Density-matrix bounds for HONCO as it twists about C–N, (8e, 7o)

The model geometry is planar Cs, with these bond lengths in Å: C–O1 1.16; C–N 1.20; N–O2 1.37; O2–H 0.97. Angles: O2–N–C 135°, O1–C–N 164°, H–O2–N 105°. Dihedrals: O2–N–C–O1 180°, H–O2–N–C 180°. From there the two halves turn rigidly about C–N, until the dihedral O1–C–N–O2 is θ = 0°, 30°, 60°, 90°, 120°, 150° and 180°. At each point H is the Coulomb Hamiltonian of 8 electrons in the 7 natural orbitals of a singlet CASSCF/cc-pVDZ solution, with 11 inner orbitals kept full. This finite model is defined by its integrals in double precision, and its lower bounds say nothing about the continuum.

Orbitals at 180° (main atomic weights):
1: in-plane π(C–O1); O1 2p 38%, C 2p 37%
2: σ(C–N); O1 2p 25%, C 2p 22%, N 2p 18%
3: mixed; N 2p 67%, O1 2p 13%
4: mixed π; N 2p 69%, C 2p 22%
5: in-plane π*(C–O1, C–N); C 2p 52%, O1 2p 20%
6: π*(C–O1, C–N); C 2p 52%, N 2p 27%
7: σ*(C–N); C 2s 37%, N 2s 24%, C 2p 18%

E(θ) is H's lowest singlet eigenvalue, in millihartree (mEh) from −242.545 hartree. The correlation energy will mean its depth below the restricted Hartree–Fock solution of H that is reached from Φ, the closed-shell determinant of these orbitals with most weight in that state. How do the lower bounds hold up along this path, and do MP2 or coupled cluster fall below them?

Energy bounds are rounded outwards (lower ones down, upper ones up), and MP2, CCSD and CCSD(T) energies towards E. The bounds' gaps, and the percentages that follow, come from the printed numbers.

⟨H⟩ is linear in the one- and two-electron density matrices (the moments), so its minimum under conditions that every state obeys is a lower bound, here certified in interval arithmetic. The minimizing moments are called the optimum. With annihilators a, occupations n = a†a and their total N, ⟨B†B⟩ ≥ 0 for any linear combination B of monomials aa (D), a†a† (Q) or a†a (G). For aaa (T1) or a†aa (T2), the three-electron terms cancel in ⟨B†B + BB†⟩ ≥ 0. The moments are spin-invariant, and obey the sum rules ⟨X(N − 8)⟩ = ⟨XS_z⟩ = 0 for X = 1 or a†a.

Full CI gives the trial state Ψ, which is numerically exact, so the gaps below are the lower bounds' own slack.
θ | natural occupations | weight of Φ | correlation energy | E ≤
0° | 1.98 1.98 1.96 1.95 0.05 0.05 0.02 | 0.94 | 100 | −84.964
30° | 1.98 1.98 1.96 1.95 0.05 0.05 0.02 | 0.94 | 100 | −86.129
60° | 1.98 1.98 1.96 1.95 0.05 0.05 0.02 | 0.94 | 99.9 | −89.270
90° | 1.99 1.98 1.96 1.95 0.05 0.05 0.02 | 0.94 | 100 | −93.498
120° | 1.99 1.98 1.96 1.95 0.05 0.05 0.02 | 0.94 | 100 | −97.714
150° | 1.99 1.98 1.96 1.95 0.05 0.05 0.02 | 0.94 | 100 | −100.816
180° | 1.99 1.98 1.96 1.95 0.05 0.05 0.02 | 0.94 | 101 | −101.955

Lower bounds, with each gap as a share of the correlation energy:
θ | DQ | DQG | DQG+T1 | DQG+T1+T2
0° | −489 (404%) | −91.74 (6.8%) | −88.28 (3.3%) | −85.356 (0.39%)
30° | −492 (406%) | −92.99 (6.9%) | −89.48 (3.4%) | −86.528 (0.40%)
60° | −499 (410%) | −96.29 (7.0%) | −92.69 (3.4%) | −89.685 (0.42%)
90° | −505 (412%) | −100.60 (7.1%) | −96.98 (3.5%) | −93.929 (0.43%)
120° | −510 (412%) | −104.82 (7.1%) | −101.21 (3.5%) | −98.156 (0.44%)
150° | −512 (411%) | −107.90 (7.1%) | −104.31 (3.5%) | −101.263 (0.45%)
180° | −513 (407%) | −109.03 (7.0%) | −105.45 (3.5%) | −102.403 (0.44%)
mean seconds | 0.1 | 0.2 | 0.5 | 4.7

Next is the DQG optimum, uncertified. An eigenvalue is the least value of a condition's mean square over B with coefficients of norm 1 (– if above −10⁻⁵).
θ | DQG gap | largest difference from Ψ's occupations | T1 eigenvalue | T2 eigenvalue | gap closed by T1
0° | 6.776 | 0.011 | −0.0065 | −0.012 | 51%
30° | 6.861 | 0.011 | −0.0065 | −0.012 | 51%
60° | 7.02 | 0.0093 | −0.0062 | −0.012 | 51%
90° | 7.102 | 0.011 | −0.0057 | −0.011 | 51%
120° | 7.106 | 0.0075 | −0.0055 | −0.011 | 51%
150° | 7.084 | 0.0095 | −0.0055 | −0.011 | 51%
180° | 7.075 | 0.010 | −0.0055 | −0.011 | 51%

At 0°, Ψ has the leading weights |2222000⟩ 0.942, |2220020⟩ 0.012, |2202200⟩ 0.010 (digits are occupations of that point's natural orbitals, in order). The DQG optimum violates T2, for example on orbitals 2 [in-plane π(C–O1, C–N)], 3 [nonbonding], 4 [mixed π], 5 [in-plane π*(C–O1, C–N)] and 6 [π*(C–O1, C–N)]. Take B₁ = a†₆↓a₃↑a₂↑ and B₂ = a†₄↓a₅↑a₂↑ (braces are anticommutators).
rounded mean of | Ψ | DQG
{B₁†, B₁} = n₂↑n₃↑(1−n₆↓) + (1−n₂↑)(1−n₃↑)n₆↓ = n₆↓ + n₂↑n₃↑ − n₂↑n₆↓ − n₃↑n₆↓ | 0.9537 | 0.9573
{B₂†, B₂} = n₂↑(1−n₄↓)n₅↑ + (1−n₂↑)n₄↓(1−n₅↑) | 0.0043 | 0.0019
{B₁†, B₂} = −[n₂↑ + (1−n₂↑)]a†₃↑a†₄↓a₆↓a₅↑ = −a†₃↑a†₄↓a₆↓a₅↑ | −0.0540 | −0.0638
In the last column the cross term's size exceeds the Cauchy–Schwarz limit √(0.9573×0.0019) = 0.0426. For B = B₁ + 11B₂, ⟨B†B + BB†⟩ = 0.9573 + 121×0.0019 − 22×0.0638 = −0.2164, against 0.2860 in Ψ. Alone, this 2×2 block, the better of two tried, gives E ≥ −91.66, closing 1.2% of the gap.

At 120°, where the DQG gap is largest in mEh, Ψ has the leading weights |2222000⟩ 0.944, |2211110⟩ 0.0066, |2220110⟩ 0.0050. The DQG optimum violates T2, for example on orbitals 3, 4 [mixed] and 5, 6 [π*(C–O1, C–N)]. Take B₁ = a†₅↓a₆↑a₄↑ and B₂ = a†₅↓a₆↑a₃↑.
rounded mean of | Ψ | DQG
{B₁†, B₁} = n₄↑(1−n₅↓)n₆↑ + (1−n₄↑)n₅↓(1−n₆↑) = n₅↓ − n₄↑n₅↓ + n₄↑n₆↑ − n₅↓n₆↑ | 0.0135 | 0.0120
{B₂†, B₂} = n₃↑(1−n₅↓)n₆↑ + (1−n₃↑)n₅↓(1−n₆↑) | 0.0131 | 0.0107
{B₁†, B₂} = [(1−n₅↓)n₆↑ − n₅↓(1−n₆↑)]a†₄↑a₃↑ = −(n₅↓ − n₆↑)a†₄↑a₃↑ | 0.0111 | 0.0123
In the last column the cross term's size exceeds the Cauchy–Schwarz limit √(0.0120×0.0107) = 0.0113. For B = B₁ − B₂, ⟨B†B + BB†⟩ = 0.0120 + 0.0107 − 2×0.0123 = −0.0019, against 0.0044 in Ψ. Alone, this 2×2 block gains next to nothing.

That optimum also violates T1, for example on orbitals 2 [σ(C–N)], 4 [mixed] and 7 [σ*(C–N)]. Take B₁ = a₇↓a₄↑a₂↑ and B₂ = a₇↑a₄↓a₂↑.
rounded mean of | Ψ | DQG
{B₁†, B₁} = n₂↑n₄↑n₇↓ + (1−n₂↑)(1−n₄↑)(1−n₇↓) = 1 − n₂↑ − n₄↑ − n₇↓ + n₂↑n₄↑ + n₂↑n₇↓ + n₄↑n₇↓ | 0.0040 | 0.0015
{B₂†, B₂} = n₂↑n₄↓n₇↑ + (1−n₂↑)(1−n₄↓)(1−n₇↑) | 0.0024 | 0.0012
{B₁†, B₂} = [n₂↑ + (1−n₂↑)]a†₄↑a†₇↓a₇↑a₄↓ = a†₄↑a†₇↓a₇↑a₄↓ | 0.0009 | 0.0019
In the last column the cross term's size exceeds the Cauchy–Schwarz limit √(0.0015×0.0012) = 0.0013. For B = B₁ − B₂, ⟨B†B + BB†⟩ = 0.0015 + 0.0012 − 2×0.0019 = −0.0011, against 0.0046 in Ψ. Alone, this 2×2 block gains next to nothing.

At 180°, Ψ has the leading weights |2222000⟩ 0.944, |2211110⟩ 0.014, |2220020⟩ 0.011. The DQG optimum violates T2, for example on orbitals 4 [mixed π], 5 [in-plane π*(C–O1, C–N)] and 6 [π*(C–O1, C–N)]. Take B₁ = a†₅↓a₆↑a₄↓ and B₂ = a†₅↑a₆↑a₄↑.
rounded mean of | Ψ | DQG
{B₁†, B₁} = n₄↓(1−n₅↓)n₆↑ + (1−n₄↓)n₅↓(1−n₆↑) = n₅↓ − n₄↓n₅↓ + n₄↓n₆↑ − n₅↓n₆↑ | 0.0082 | 0.0058
{B₂†, B₂} = n₄↑(1−n₅↑)n₆↑ + (1−n₄↑)n₅↑(1−n₆↑) | 0.0020 | −0.0004
{B₁†, B₂} = −[n₆↑ + (1−n₆↑)]a†₄↓a†₅↑a₅↓a₄↑ = −a†₄↓a†₅↑a₅↓a₄↑ | −0.0019 | −0.0028
The last column's −0.0004 for B₂ is already impossible, and the cross term makes it worse. For B = B₁ + 2B₂, ⟨B†B + BB†⟩ = 0.0058 − 4×0.0004 − 4×0.0028 = −0.0070, against 0.0086 in Ψ. Alone, this 2×2 block gives E ≥ −108.97, closing 0.8% of the gap.

That optimum also violates T1, for example on orbitals 1 [in-plane π(C–O1)], 2 [σ(C–N)], 3 [mixed] and 5 [in-plane π*(C–O1, C–N)]. Take B₁ = a₃↑a₁↓a₁↑, B₂ = a₃↑a₂↓a₂↑ and B₃ = a₅↓a₅↑a₃↑.
rounded mean of | Ψ | DQG
{B₁†, B₁} = n₁↑n₁↓n₃↑ + (1−n₁↑)(1−n₁↓)(1−n₃↑) = 1 − n₁↑ − n₁↓ − n₃↑ + n₁↑n₁↓ + n₁↑n₃↑ + n₁↓n₃↑ | 0.9713 | 0.9721
{B₂†, B₂} = n₂↑n₂↓n₃↑ + (1−n₂↑)(1−n₂↓)(1−n₃↑) | 0.9686 | 0.9696
{B₃†, B₃} = n₃↑n₅↑n₅↓ + (1−n₃↑)(1−n₅↑)(1−n₅↓) | 0.0067 | 0.0047
{B₁†, B₂} = [n₃↑ + (1−n₃↑)]a†₁↑a†₁↓a₂↓a₂↑ = a†₁↑a†₁↓a₂↓a₂↑ | 0.0023 | 0.0034
{B₁†, B₃} = [n₃↑ + (1−n₃↑)]a†₁↑a†₁↓a₅↓a₅↑ = a†₁↑a†₁↓a₅↓a₅↑ | −0.0476 | −0.0584
{B₂†, B₃} = [n₃↑ + (1−n₃↑)]a†₂↑a†₂↓a₅↓a₅↑ = a†₂↑a†₂↓a₅↓a₅↑ | −0.0345 | −0.0504
For B = B₁ + B₂ + 14B₃, the last column gives ⟨B†B + BB†⟩ = 0.9721 + 0.9696 + 196×0.0047 + 2×0.0034 − 28×0.0584 − 28×0.0504 = −0.1767, against 0.9589 in Ψ. Alone, this 3×3 block gives E ≥ −108.98, closing 0.7% of the gap.

MP2, CCSD (iterated from the CISD amplitudes) and CCSD(T) are floating-point values for the same H, on the restricted Hartree–Fock solution that Φ relaxes to.
θ | HOMO–LUMO gap (hartree) | MP2 | CCSD | CCSD(T)
0° | 0.72 | −70.4 | −82.5 | −84.54
30° | 0.73 | −72.0 | −83.7 | −85.70
60° | 0.75 | −76.1 | −86.9 | −88.82
90° | 0.78 | −81.3 | −91.2 | −93.03
120° | 0.79 | −86.0 | −95.4 | −97.23
150° | 0.78 | −89.2 | −98.4 | −100.33
180° | 0.78 | −90.4 | −99.5 | −101.46
All the values shown lie above the upper bounds, and so above E.

One point's lower bound and another's upper bound enclose E(0°) − E(180°), which the trial energies put at 16.991.
conditions | at least | at most | width over that
DQG | −91.74 − (−101.955) = 10.215 | −84.964 − (−109.03) = 24.066 | 82%
DQG+T1 | −88.28 − (−101.955) = 13.675 | −84.964 − (−105.45) = 20.486 | 40%
DQG+T1+T2 | −85.356 − (−101.955) = 16.599 | −84.964 − (−102.403) = 17.439 | 4.9%
DQG+T1+T2 proves that 180° is the lowest of these points in this orbital space, whereas DQG+T1 cannot rule out 150°.